Carrying a lower bound's operators from one molecule to another: 5 electrons in 4 orbitals of CAs at 2.20 Å

CAs, with its nuclei 2.20 Å apart along z. We keep 5 electrons in 4 localized ROHF/def2-TZVP orbitals of the doublet, and freeze the other 34. Filled in the mean field: 1 = s(As), 2 = π(C–As). Half filled: 3 = σ(C–As). Empty: 4 = π*(C–As).

Let a_p and b_p remove an up and a down electron from orbital p, and E_pq = a_p†a_q + b_p†b_q. Then H = Σ h_pq E_pq + ½ Σ (pq|rs) (E_pq E_rs − δ_qr E_ps) is defined by these rounded integrals, with h_pq = h_qp and (pq|rs) = (qp|rs) = (rs|pq). Any others are set to zero. That can drop small repulsion integrals, apart from their mean field, which we add to h. With that and the rounding, this H is only a model of the active space. Energies are in millihartree.
h11 = −2031, h22 = −1555, h33 = −1600, h44 = −1466, h13 = −50, h24 = 22
(11|11) = 451, (11|22) = 327, (11|33) = 267, (11|44) = 283, (22|22) = 326, (22|33) = 317, (22|44) = 335, (33|33) = 482, (33|44) = 404, (44|44) = 419
(12|12) = 51, (13|13) = 35, (14|14) = 31, (23|23) = 13, (24|24) = 115, (34|34) = 21
(11|13) = −30, (11|24) = −81, (22|13) = 14, (22|24) = 5, (33|13) = 52, (33|24) = 101, (44|13) = 32, (44|24) = 89
(12|14) = −39, (12|34) = 7, (13|24) = 36, (14|23) = 4, (14|34) = −2, (23|34) = 9

E₀ is the lowest energy of this finite-basis H for 5 electrons with total spin 1/2. ⟨H⟩ is linear in the moments γ_pq = ⟨E_pq⟩ and Γ(pq|rs) = ⟨E_pq E_rs⟩ − δ_qr γ_ps, the spin-free one- and two-electron reduced density matrices (RDMs). As H is real, we can take the state to be real, with γ_pq = γ_qp and Γ(pq|rs) = Γ(rs|pq) = Γ(qp|sr). Minimizing ⟨H⟩ over all values of the moments that meet a chosen set of necessary conditions is a semidefinite program, and gives a lower bound (the variational 2-RDM method, or bootstrap).

Our operators are the excitations E_pq, the triplet excitations M_pq = √6 b_p†a_q, the singlet pairs S_pq = b_q a_p + b_p a_q, the triplet pairs T_pq = √6 a_q a_p, the hole pairs S† and T†, and c_p = √2 a_p and c†. The square roots only clear fractions. Averaging a state over all directions of its spin leaves γ and Γ unchanged, so we always do so, for trial states too. Then γ and Γ determine the averages of our operators' products. Normal ordering gives
⟨E_pq†E_rs⟩ = δ_pr γ_qs + Γ(qp|rs)
⟨M_pq†M_rs⟩ = 3δ_pr γ_qs − Γ(qp|rs) − 2Γ(qs|rp)
⟨S_pq†S_rs⟩ = Γ(pr|qs) + Γ(ps|qr)
⟨T_pq†T_rs⟩ = Γ(pr|qs) − Γ(ps|qr)
For holes, add 2δ_pq w_rs + 2δ_rs w_pq − δ_ps w_rq − δ_rq w_ps to each Γ(pq|rs), where w = δ − γ.

The N-representability conditions that we impose are:
- Sum rules, two for the number of electrons and one for the total spin: Σ γ_pp = 5, Σ_r Γ(pq|rr) = 4γ_pq and Σ Γ(pq|qp) = −4.
- Box bounds: 0 ≤ γ_pp ≤ 2, 0 ≤ Γ(pp|qq) ≤ 4, and any other γ is within ±1 and Γ within ±2.
- ⟨A†A⟩ ≥ 0 for each single operator A above.
- The square O†O has ⟨O†O⟩ ≥ 0 for every real combination O of the operators in a chosen basis, so that their moment matrix ⟨A†B⟩ is positive semidefinite. It has a block for each type of operator, and the constant 1 counts as type E. Complete blocks give the P (S, T), Q (S†, T†) and G (E, M) conditions.

This H is small enough to diagonalize, so we do that first. To make a trial state, we take the main kets of the exact lowest state, and optimize and round their amplitudes. This trial state, which we don't normalize, gives an upper bound. In its kets, pq creates the singlet pair a_p†b_q† + a_q†b_p†, pp creates a_p†b_p†, and a lone p creates a_p†.
ψ = 100|11 22 3⟩ − 39|11 44 3⟩ − 17|11 23 4⟩ + 4|11 24 3⟩ + 3|24 33 1⟩ − 2|22 44 3⟩ − 2|33 44 1⟩
Its energy is U ≈ −5718.339. The orbitals hold 2.00, 1.69, 1.00 and 0.31 electrons. By the gap we mean U minus the lower bound, and by a gain or loss a rise or fall of the lower bound. We also solve with complete blocks beforehand, and use that bound and E₀ to judge our progress and decide when to stop.

We start with the operators that come nearest to annihilating ψ, those whose ⟨A†A⟩ in ψ is under 0.3 times its average over all states with this number and spin:
Block E: E12, E13, E14, E34, E44
Block M: M11, M12, M13, M14, M22, M23, M44
Block S: S24, S33, S34
Block S†: all but S22†, S23†, S34† and S44†
Block T: T24, T34
Block T†: all but T23† and T34†
Block c: c4
Block c†: c1†
The bound is then −7017.

At each step we look for single operators or small groups that would rule out the current minimizer, and shortlist them, mainly by cheap estimates that use ψ. We try each candidate by solving again, and keep the one that raises the bound most per operator. Those that we show or work through are picked afterwards: the winner, and a sample that favours large gains and violations. Choices are made before rounding, and ties or very near ties are broken arbitrarily. Gains, losses and computed bounds follow from the rounded gaps, so a very small gain or loss shows as zero. Moments, matrix entries, weights and other diagnostics are each rounded from unrounded values, so they can disagree in the last digits, or show as zero when small. Numbers are computed in floating point unless they are called proved. Proved bounds are rounded outwards, and the windows between them come from the printed numbers, as do percentages. By the minimizer we mean the optimal moments, taken near their analytic centre if they aren't unique.

In tables, O combines the new operators, and perhaps some already in the basis, so that its square has a negative average at the minimizer.

Steps 1 to 7, showing only what we keep:
step | gap | add | O | ⟨O†O⟩ | in ψ | gain
1 | 1299 | S22† | S22† − S24† | −12 | 0.2 | 578
2 | 721 | S44† | S44† + 0.9 S11† − 0.9 S13† | −11 | 3.1 | 280
3 | 441 | E24, E42 | E13 + 0.8 E24 + 0.8 E42 | −7.0 | 0.42 | 338
4 | 102.9 | E32 | E14 + E32 | −3.9 | 1.0 | 42.5
5 | 60.4 | E22 | E22 − E24 − 0.8 E42 | −4.2 | 2.7 | 34.7
6 | 25.71 | E33 | E24 − 0.7 E22 + 0.6 E42 + 0.4 E33 | −0.66 | 0.51 | 11.33
7 | 14.38 | S23†, S34† | S23† + 0.4 S34† | −0.18 | 0.093 | 6.83

The dual solution is a certificate: it writes ⟨H⟩ as the bound plus nonnegative terms, such as weighted squares. A term's slack is its value in ψ, so the slacks add up to the gap and show where the bound, or ψ, falls short. In a tight certificate, an operator's square can therefore have a large weight only if the operator nearly annihilates ψ. A certificate's split into squares isn't unique, so squares that we quote in different places can come from different splits.

Step 8. The gap is 7.55. We try 22 candidates.
Slack in each block or other part of the certificate, leaving out any that rounds to zero: single operators 0.3, E 3.5, M 0.7, S† 2.7, T 0.1, T† 0.3.
As a check, we then solve for each operator not yet in block E, with these gains: the constant → 0.03; E11 → 0.03; E21 → 0.11; E23 → 0.01; E31 → 0.21; E41 → 0.03; E43 → 0.50.
And for each not yet in block M: M21 → 0.19; M24 → 0.24; M31 → 0.04; M32 → 0.31; M33 → 0.02; M34 → 0.01; M41 → 0.04; M42 → 0.00; M43 → 0.10.
And for each not yet in block S: S11 → 0.00; S12 → 0.00; S13 → 0.00; S14 → 0.00; S22 → 0.00; S23 → 0.00; S44 → 1.32.
And for each not yet in block T†: T23† → 0.18; T34† → 0.48.
The same check in block T gives only gains that round to zero.
The best of these is also the best of our candidates. We keep S44, which takes a singlet pair from π*(C–As). To see why S24 and S44 go together, note that S24|11 23 4⟩ = −0.5 S44|11 44 3⟩ and S24|11 24 3⟩ = S44|11 44 3⟩. In ψ, |11 23 4⟩, |11 24 3⟩ and |11 44 3⟩ have amplitudes −17, 4 and −39, so they cancel in S24 + 0.32 S44. Its square averages to 0.0026 in ψ, against 0.054 for S24 alone. The new certificate has S44 in the square of S24 + 0.52 S44 + 0.26 S33, with weight 23, and its cross terms with S44 supply 48 of the coefficient 178 of Γ(24|44) in ⟨H⟩.

If a square averages to −v at the minimizer, forcing it up to zero should raise the bound by about kv²/2, where k is its stiffness. A new operator often gains more than that, since it allows other squares too. One extra solve gives the stiffness of every square: 1/k = gᵀ(∇²Φ)⁻¹g, where g is the gradient of that average with respect to the independent moments, and Φ = −μ Σ log det is the interior-point solver's barrier, summed over the blocks and scalar inequalities, at the central path's point with μ = gap/200. These estimates can be a poor guide, so we leave them out at steps where box bounds account for much of the gap, and out of a step's table, or its set of worked examples, if that has an estimate far above the gap.

Step 9. The gap is 6.23. We try 23 candidates, and show 8.
Terms with most slack, taking at most one from each block: the square of E12 + 0.61 E34 + 0.16 E14 + 0.06 E32 with weight 62 has 1.8; the square of S14† − 0.62 S23† + 0.53 S12† − 0.22 S34† with weight 46 has 1.1; the square of M13 − 0.67 M11 − 0.44 M44 − 0.41 M22 with weight 10 has 0.6.
(a) The minimizer has γ44 = 0.291 (0.311 in ψ) and γ24 = 0.101 (0.123 in ψ; coefficient 44 in ⟨H⟩, counting every term with this moment). For A = M14, B = M12 and C = M41,
⟨A†A⟩ = 3γ44 − 2Γ(11|44) − Γ(14|41) = 0.0058
⟨A†B⟩ = 3γ24 − 2Γ(11|24) − Γ(12|41) = −0.0073, ⟨B†B⟩ = 3γ22 − 2Γ(11|22) − Γ(12|21) = 0.009
⟨A†C⟩ = −3Γ(14|14) = 0.202, ⟨B†C⟩ = −3Γ(12|14) = −0.03, ⟨C†C⟩ = 3γ11 − 2Γ(11|44) − Γ(14|41) = 5.12
So O = A + 0.4B − 0.04C has ⟨O†O⟩ = −0.0056, against 0.0053 in ψ.
Adding M41 would give the enlarged matrix the lowest eigenvalue −0.0050, whose eigenvector's square has stiffness 4900, which suggests a gain of 0.06. It gains 0.11.
(b) The minimizer has Γ(44|44) = 0.20 (0.25 in ψ), Γ(24|24) = −0.68 (−0.63 in ψ; coefficient 115 in ⟨H⟩) and Γ(22|22) = 1.64. For O = S44 + 0.4 S22,
⟨O†O⟩ = 2Γ(44|44) + 0.32Γ(22|22) + 1.6Γ(24|24) = 0.400 + 0.525 − 1.088 = −0.163, against 0.003 in ψ.
Adding S22 would give eigenvalue −0.16 and stiffness 76, so we expect 1.0. It gains 1.31.
(c) The minimizer has Γ(11|22) = 3.33 (3.38 in ψ) and Γ(12|21) = −1.661 (−1.688 in ψ; coefficient 51 in ⟨H⟩). For A = T12† and B = T34†,
⟨A†A⟩ = 6 − 3γ11 − 3γ22 + Γ(11|22) − Γ(12|21) = 0
⟨A†B⟩ = Γ(13|24) − Γ(14|23) = −0.15, ⟨B†B⟩ = 6 − 3γ33 − 3γ44 + Γ(33|44) − Γ(34|43) = 2.57
So O = A + 0.06B has ⟨O†O⟩ = −0.0087, against 0.0048 in ψ.
Adding T34† would give eigenvalue −0.015 and stiffness 2300, so we expect 0.26. It gains 0.69.
Gains from other candidates: E31 → 0.43; M24, M33 and M42 → 2.55; M24 and M42 → 1.43; M32 → 0.49; M42 → 0.05.
We keep S22, which takes a singlet pair from π(C–As). Note that S44|11 44 3⟩ = S22|11 22 3⟩. These kets have amplitudes −39 and 100 in ψ, so they cancel in S44 + 0.39 S22. Its square averages to 0.0028 in ψ, against 0.50 for S44 alone. The new certificate has S22 in the square of S24 + 0.8 S44 + 0.19 S33 + 0.18 S22, with weight 27, and its cross terms with S22 supply 3.5 of the coefficient 13 of Γ(23|23) in ⟨H⟩.

With 11 operators added, the gap is 4.92. We stop here, and accept this gap against the 2.052 that complete blocks would leave. We try removing each operator in turn, and drop 9 that add little. We keep these, with a gap of 4.94:
Complete blocks: S†
Block E: E12, E13, E14, E22, E24, E32, E33, E34, E42
Block M: M11, M13, M22, M44
Block S: S22, S24, S33, S44
Block T†: all but T23† and T34†

The sum-of-squares certificate for the conditions that we chose, rounded to rational numbers and verified in exact arithmetic, proves E₀ ≥ −5723.29. These are some of its main squares:
weight | operator | slack
147 | E13 + 0.37 E24 + 0.21 E42 + 0.16 E33 + … | 0.53
55 | E24 + 0.4 E42 + 0.3 E33 − 0.29 E22 | 0.26
24 | S24 + 0.84 S44 + 0.2 S33 + 0.19 S22 | 0.07
24 | S22† − 0.57 S24† + 0.32 S44† + 0.18 S13† + … | 0.0001
Note that E24|11 44 3⟩ = E42|11 22 3⟩. These kets have amplitudes −39 and 100 in ψ, so they cancel in E24 + 0.39 E42. Its square averages to 0.063 in ψ, against 0.30 for E24 alone.
Note that E33|11 22 3⟩ = 0.5 E22|11 22 3⟩. So this ket of ψ is annihilated by E33 − 0.5 E22. Its square averages to 0.14 in ψ, against 1.0 for E33 alone.
Note that S22†|11 44 3⟩ = S44†|11 22 3⟩. These kets have amplitudes −39 and 100 in ψ, so they cancel in S22† + 0.39 S44†. Its square averages to 0.0013 in ψ, against 0.50 for S22† alone.

With the trial state, we have proved −5723.29 ≤ E₀ ≤ −5718.33, a window of 4.96. Our earlier diagonalization gave E₀ ≈ −5718.50, so the lower bound is off by 4.79 and the upper by 0.17.

The next molecule: BAs⁻, with its nuclei 2.05 Å apart along z. We keep 5 electrons in 4 localized ROHF/def2-SVP orbitals of the doublet, and freeze the other 34. Filled in the mean field: 1 = s(As), 2 = π(B–As). Half filled: 3 = σ(B–As). Empty: 4 = π*(B–As). We choose molecules whose active orbitals, when localized, have the same pattern of σ and π bonds, if any. We number each one's orbitals to match the last as well as we can, by their integrals and mean-field density, and carry each operator over by those numbers. H now has these integrals:
h11 = −1653, h22 = −1227, h33 = −1102, h44 = −1024, h13 = −10, h24 = 81
(11|11) = 443, (11|22) = 324, (11|33) = 225, (11|44) = 262, (22|22) = 321, (22|33) = 259, (22|44) = 300, (33|33) = 418, (33|44) = 355, (44|44) = 388
(12|12) = 51, (13|13) = 27, (14|14) = 28, (23|23) = 9, (24|24) = 78, (34|34) = 28
(11|13) = −40, (11|24) = −79, (22|13) = 3, (22|24) = −23, (33|13) = 43, (33|24) = 68, (44|13) = 28, (44|24) = 60
(12|14) = −36, (12|34) = 4, (13|24) = 28, (14|23) = 4, (14|34) = 4, (23|34) = 10

As before, we first diagonalize H, solve with complete blocks, and make a trial state:
ψ = 200|11 22 3⟩ − 39|11 44 3⟩ − 19|11 23 4⟩ + 5|11 24 3⟩ + 5|24 33 1⟩ − 4|22 44 3⟩ − 3|33 44 1⟩ − |12 33 4⟩
Its energy is U ≈ −3990.751, and its correlation energy, counted from its first ket, is 18.8. The orbitals hold 2.00, 1.90, 1.00 and 0.10 electrons.

With the same 31 operators, the bound is −3995.54 and the gap is 4.79. This is what removing some of them would lose, for the last H and for this one:
operator | loss before | loss now
M11 | 0.34 | 0.14
M22 | 0.24 | 0.18
S33 | 2.22 | 4.36
S11† | 390 | 355
S22† | 113.3 | 109.4
S24† | 201.5 | 176.5
S33† | 73.0 | 54.9
T12† | 21.29 | 3.13
T14† | 21.29 | 3.13
T24† | 12.00 | 0.00

Step 1. The gap is 4.79. We try 22 candidates, and show 9.
Slack by part: single operators 0.06, E 2.13, M 0.96, S 0.06, S† 1.36, T† 0.22.
(a) The minimizer has Γ(13|24) = −0.17 (−0.05 in ψ; coefficient 56 in ⟨H⟩). For A = E24, B = E31, C = E42 and D = E22,
⟨A†A⟩ = γ44 + Γ(24|42) = 0.110
⟨A†B⟩ = Γ(13|24) = −0.167, ⟨B†B⟩ = γ11 + Γ(13|31) = 1.00
⟨A†C⟩ = Γ(24|24) = −0.377, ⟨B†C⟩ = Γ(13|42) = 0.03, ⟨C†C⟩ = γ22 + Γ(24|42) = 1.91
⟨A†D⟩ = γ24 + Γ(22|24) = 0.316, ⟨B†D⟩ = Γ(13|22) = −0.06, ⟨C†D⟩ = Γ(22|24) = 0.18, ⟨D†D⟩ = γ22 + Γ(22|22) = 3.78
So O = A + 0.2B + 0.2C − 0.1D has ⟨O†O⟩ = −0.019, against 0.028 in ψ.
Adding E31 would give eigenvalue −0.024 and stiffness 3200, so we expect 0.92. It gains 1.31.
(b) The minimizer has Γ(13|24) = −0.17 (−0.05 in ψ; coefficient 56 in ⟨H⟩) and Γ(14|23) = 0.13 (0.02 in ψ; coefficient 8 in ⟨H⟩). For A = T12† and B = T34†,
⟨A†A⟩ = 6 − 3γ11 − 3γ22 + Γ(11|22) − Γ(12|21) = 0.001
⟨A†B⟩ = Γ(13|24) − Γ(14|23) = −0.30, ⟨B†B⟩ = 6 − 3γ33 − 3γ44 + Γ(33|44) − Γ(34|43) = 2.87
So O = A + 0.1B has ⟨O†O⟩ = −0.030, against 0.018 in ψ.
Adding T34† would give eigenvalue −0.033 and stiffness 1400, so we expect 0.76. It gains 1.29.
Gains from other candidates: E11 → 0.13; E41 → 0.09; E43 → 0.18; E44 → 0.14; M31 → 0.05; M42 → 1.23; S13 → 0.54.
We keep E31, which moves an electron from s(As) to σ(B–As).

Step 2. The gap is 3.48. We try 22 candidates, and show 7.
Slack by part: single operators 0.04, E 1.20, M 1.07, S 0.10, S† 0.86, T† 0.21.
Terms with most slack: the square of M13 − 0.86 M44 − 0.79 M11 − 0.46 M22 with weight 15 has 0.8; the square of E34 + 0.94 E12 − 0.38 E14 + 0.12 E32 with weight 38 has 0.7; the square of S14† − 0.58 S23† − 0.16 S34† − 0.03 S12† with weight 60 has 0.5.
add | lowest eigenvector of the enlarged matrix | eigenvalue −v | eigenvector's square in ψ | k | kv²/2 | gain
E21 | 0.8 E12 + 0.6 E34 − 0.1 E21 + 0.06 E32 + … | −0.0017 | 0.0079 | 39000 | 0.06 | 0.11
M14, M41 | M14 − 0.04 M41 | −0.0048 | 0.0052 | 9700 | 0.11 | 0.14
M24 | 0.7 M13 − 0.5 M44 + 0.3 M24 + 0.3 M22 + … | −0.017 | 0.011 | 1800 | 0.26 | 0.39
M33 | 0.9 M13 − 0.4 M44 + 0.2 M11 − 0.015 M33 + … | −0.00062 | 0.011 | 31000 | 0.01 | 0.02
M42 | 0.8 M13 − 0.5 M44 + 0.3 M22 + 0.08 M42 + … | −0.017 | 0.011 | 2100 | 0.30 | 0.51
S13 | 0.7 S44 + 0.6 S33 + 0.4 S24 + 0.08 S13 + … | −0.0064 | 0.0091 | 1700 | 0.03 | 0.14
T23† | 0.9 T14† + 0.4 T12† + 0.2 T23† | −0.0052 | 0.00044 | 5100 | 0.07 | 0.12
We keep M42, which moves an electron from π(B–As) to π*(B–As) and flips its spin. The new certificate has M42 in the square of M13 − 0.53 M44 + 0.3 M11 + 0.06 M42 + …, with weight 43.

Step 3. The gap is 2.968. We try 19 candidates, and show 11.
(a) The minimizer has γ13 = −0.022 (−0.007 in ψ; coefficient −20 in ⟨H⟩). For A = T12† and B = T23†,
⟨A†A⟩ = 6 − 3γ11 − 3γ22 + Γ(11|22) − Γ(12|21) = 0.000
⟨A†B⟩ = 3γ13 + Γ(12|23) − Γ(13|22) = −0.034, ⟨B†B⟩ = 6 − 3γ22 − 3γ33 + Γ(22|33) − Γ(23|32) = 0.12
So O = A + 0.3B has ⟨O†O⟩ = −0.010, against 0.0062 in ψ.
Adding T23† would give eigenvalue −0.011 and stiffness 1600, so we expect 0.10. It gains 0.134.
(b) The minimizer has Γ(24|24) = −0.3938 (−0.366 in ψ; coefficient 78 in ⟨H⟩), Γ(14|34) = −0.043 (0.00 in ψ; coefficient 8 in ⟨H⟩), Γ(11|33) = 1.99, Γ(12|32) = 0.009, Γ(13|31) = −0.99, Γ(22|22) = 1.883 and Γ(44|44) = 0.0835. For O = S44 + 0.2 S22 + 0.1 S13,
⟨O†O⟩ = 2Γ(44|44) + 0.08Γ(22|22) + 0.01[Γ(11|33) + Γ(13|31)] + 0.8Γ(24|24) + 0.4Γ(14|34) + 0.08Γ(12|32) = 0.1670 + 0.1506 + 0.0100 − 0.3150 − 0.0172 + 0.0007 = −0.0039, against 0.012 in ψ.
Adding S13 would give eigenvalue −0.0072 and stiffness 1800, so we expect 0.047. It gains 0.149.
(c) The minimizer has Γ(24|24) = −0.394 (−0.366 in ψ; coefficient 78 in ⟨H⟩) and Γ(24|42) = 0.008 (−0.002 in ψ; coefficient 78 in ⟨H⟩). For A = M24, B = M42 and C = M33,
⟨A†A⟩ = 3γ44 − 2Γ(22|44) − Γ(24|42) = 0.257
⟨A†B⟩ = −3Γ(24|24) = 1.181, ⟨B†B⟩ = 3γ22 − 2Γ(22|44) − Γ(24|42) = 5.65
⟨A†C⟩ = −2Γ(23|34) − Γ(24|33) = 0.37, ⟨B†C⟩ = −2Γ(23|34) − Γ(24|33) = 0.37, ⟨C†C⟩ = 3γ33 − 3Γ(33|33) = 3.00
So O = A − 0.2B − 0.1C has ⟨O†O⟩ = −0.019, against 0.0067 in ψ.
Adding M24 and M33 would give eigenvalue −0.026 and stiffness 1500, so we expect 0.51. They gain 0.756, and separately they gain 0.034 and 0.014.
Gains from other candidates: the constant → 0.021; E11 → 0.041; E21 → 0.063; E43 → 0.060; E44 → 0.022; M14 and M34 → 0.100; M33 → 0.014; S11 and S13 → 0.303.
We keep M24 and M33.

With 4 operators added, the gap is 2.212. We stop here, and accept this gap against the 0.865 that complete blocks would leave. We try removing each operator in turn, and drop S24, T13† and T24†, which add little. The gap is then 2.219.

The sum-of-squares certificate for the conditions that we chose, rounded to rational numbers and verified in exact arithmetic, proves E₀ ≥ −3992.970. These are some of its main squares:
weight | operator | slack
75 | E24 + 0.62 E13 + 0.34 E33 − 0.24 E22 + … | 0.32
42 | M13 − 0.48 M44 + 0.32 M24 + 0.3 M11 + … | 0.25
26 | M24 − 0.18 M42 − 0.16 M44 − 0.12 M11 + … | 0.15
16 | S22† − 0.54 S24† + 0.16 S44† | <0.0001
Since E13 puts an electron into the nearly full s(As), it nearly annihilates ψ, and its square averages to only 0.0020 there.

With the trial state, we have proved −3992.970 ≤ E₀ ≤ −3990.750, a window of 2.220, or 12% of ψ's correlation energy. Our earlier diagonalization gave E₀ ≈ −3990.850, so the lower bound is off by 2.120 and the upper by 0.100.

The next molecule: AlN⁻, with its nuclei 2.00 Å apart along z. We keep 5 electrons in 4 localized ROHF/cc-pVDZ orbitals of the doublet, and freeze the other 16. Filled in the mean field: 1 = s(Al), 2 = π(Al–N). Half filled: 3 = σ(Al–N). Empty: 4 = π*(Al–N). H now has these integrals:
h11 = −1162, h22 = −1433, h33 = −1547, h44 = −1056, h13 = −156, h24 = 217
(11|11) = 344, (11|22) = 221, (11|33) = 225, (11|44) = 286, (22|22) = 472, (22|33) = 469, (22|44) = 317, (33|33) = 577, (33|44) = 314, (44|44) = 309
(12|12) = 11, (13|13) = 23, (14|14) = 51, (23|23) = 25, (24|24) = 92, (34|34) = 11
(11|13) = −19, (11|24) = 33, (22|13) = 55, (22|24) = −129, (33|13) = 70, (33|24) = −137, (44|13) = 13, (44|24) = −24
(12|14) = 22, (12|23) = 6, (12|34) = −3, (13|24) = −28, (14|34) = −4, (23|34) = −11

As before, we first diagonalize H, solve with complete blocks, and make a trial state:
ψ = 50|11 22 3⟩ − 11|11 44 3⟩ + 7|11 24 3⟩ + 5|11 23 4⟩ − 5|22 33 1⟩ − 5|24 33 1⟩ − 4|22 44 3⟩
Its energy is U ≈ −3749.122. The orbitals hold 1.96, 1.87, 1.03 and 0.14 electrons.

With the same 32 operators, the bound is −3896.6 and the gap is 147.5. This is what removing some of them would lose, for the last H and for this one:
operator | loss before | loss now
E14 | 0.91 | 21.9
M33 | 0.92 | 15.1
M42 | 0.436 | 0.1
S44 | 4.35 | 6.6
S34† | 0.611 | 56.3
S44† | 71.4 | 138.1

Step 1. The gap is 147.5. We try 21 candidates, and show 10.
(a) The minimizer has γ24 = −0.22 (0.14 in ψ; coefficient 434 in ⟨H⟩), Γ(24|33) = 0.39 (0.16 in ψ; coefficient −274 in ⟨H⟩), γ33 = 1.35 (1.03 in ψ), γ22 = 1.19, γ44 = 0.89, Γ(24|24) = −0.35, Γ(24|42) = −0.20 and Γ(33|33) = 0.72. For O = E33 − 0.9 E24 − 0.8 E42 − 1.3,
⟨O†O⟩ = [γ33 + Γ(33|33)] + 0.81[γ44 + Γ(24|42)] + 0.64[γ22 + Γ(24|42)] + 1.69 − 3.4Γ(24|33) − 2.6γ33 + 1.44Γ(24|24) + 4.42γ24 = 4.95 (diagonal) − 6.31 (cross terms) = −1.36, against 0.94 in ψ.
Adding the constant would give eigenvalue −0.49 and stiffness 2100, so we expect 252, except that a gain can't exceed the gap. It gains 121.3.
(b) The minimizer has Γ(24|44) = −0.51 (−0.04 in ψ; coefficient −48 in ⟨H⟩), Γ(22|44) = 0.70 and Γ(44|44) = 0.18. For O = S44 + 0.9 S24,
⟨O†O⟩ = 2Γ(44|44) + 0.81[Γ(22|44) + Γ(24|42)] + 3.6Γ(24|44) = 0.36 + 0.41 − 1.84 = −1.07, against 0.13 in ψ.
Adding S24 would give eigenvalue −0.70 and stiffness 130, so we expect 32. It gains 19.7.
(c) The minimizer has Γ(14|32) = −2 (0.01 in ψ; coefficient 0 in ⟨H⟩), Γ(14|41) = −0.49 and Γ(23|32) = −0.38. For O = E14 + 0.9 E23,
⟨O†O⟩ = [γ44 + Γ(14|41)] + 0.81[γ33 + Γ(23|32)] + 1.8Γ(14|32) = 0.40 + 0.79 − 3.60 = −2.41, against 0.09 in ψ.
Adding E23 would give eigenvalue −1.4 and stiffness 31, so we expect 30. It gains 10.9.
Gains from other candidates: E11 → 109.0; E41 → 9.9; M14, M21 and M34 → 44.2; M14 and M34 → 32.9; M21, M32 and M34 → 29.5; T13† and T24† → 11.3; T23† → 35.2.
We keep the constant.

Step 2. The gap is 26.15. We try 17 candidates, and show 7.
(a) The minimizer has Γ(12|34) = 1.99 (0.01 in ψ; coefficient −6 in ⟨H⟩), γ22 = 1.63, γ33 = 1.23, Γ(12|21) = −1.55 and Γ(34|43) = −0.11. For O = E12 − 0.8 E43,
⟨O†O⟩ = [γ22 + Γ(12|21)] + 0.64[γ33 + Γ(34|43)] − 1.6Γ(12|34) = 0.08 + 0.72 − 3.18 = −2.38, against 0.65 in ψ.
Adding E43 gains 11.59.
(b) The minimizer has Γ(14|32) = −2 (0.01 in ψ; coefficient 0 in ⟨H⟩), γ44 = 0.21, Γ(14|41) = −0.16 and Γ(23|32) = −0.98. For O = E14 + E23,
⟨O†O⟩ = [γ44 + Γ(14|41)] + [γ33 + Γ(23|32)] + 2Γ(14|32) = 0.05 + 0.25 − 4.00 = −3.70, against 0.10 in ψ.
Adding E23 would constrain Γ(14|32), whose box-bound term has slack 12.0. It gains 11.33.
Gains from other candidates: E21 → 11.46; M21 and M34 → 9.12; T13 and T24 → 10.34; T13† and T24† → 11.92; T23† → 1.63.
We keep E43, which moves an electron from σ(Al–N) to π*(Al–N). The new certificate has E43 in the square of E12 − E34 + 0.37 E32 − 0.12 E43 + …, with weight 25, and its cross terms with E43 supply all of the coefficient −6 of Γ(12|34) in ⟨H⟩.

With 2 operators added, the gap is 14.56. We stop here, and accept this gap against the 8.19 that complete blocks would leave. We try removing each operator in turn, and drop E14, M11, M22, M33, M42, S33 and S34†, which add little. The gap is then 15.39.

The sum-of-squares certificate for the conditions that we chose, rounded to rational numbers and verified in exact arithmetic, proves E₀ ≥ −3764.52. These are some of its main squares:
weight | operator | slack
95 | E24 − 0.8 E33 − 0.68 E22 + 2.04 + … | 7.9
84 | S11† − 0.2 S13† + 0.15 S44† + 0.13 S24† + … | 0.9
27 | E34 − 0.91 E12 − 0.4 E32 + 0.12 E43 | 1.2
15 | S22† − 0.23 S24† + 0.23 S44† | 0.2
Since S11† puts an electron into the nearly full s(Al), it nearly annihilates ψ, and its square averages to only 0.023 there.

With the trial state, we have proved −3764.52 ≤ E₀ ≤ −3749.12, a window of 15.40. Our earlier diagonalization gave E₀ ≈ −3749.58, so the lower bound is off by 14.94 and the upper by 0.46.

Here is a summary, with the gap that each H has if we give it the final basis, or complete blocks:
molecule | gap at first | added | dropped | kept | gap then | with the final basis | with complete blocks
1 | 1299 | 11 | 9 | 31 | 4.94 | 26.57 | 2.052
2 | 4.79 | 4 | 3 | 32 | 2.219 | 25.94 | 0.865
3 | 147.5 | 2 | 7 | 27 | 15.39 | 15.39 | 8.19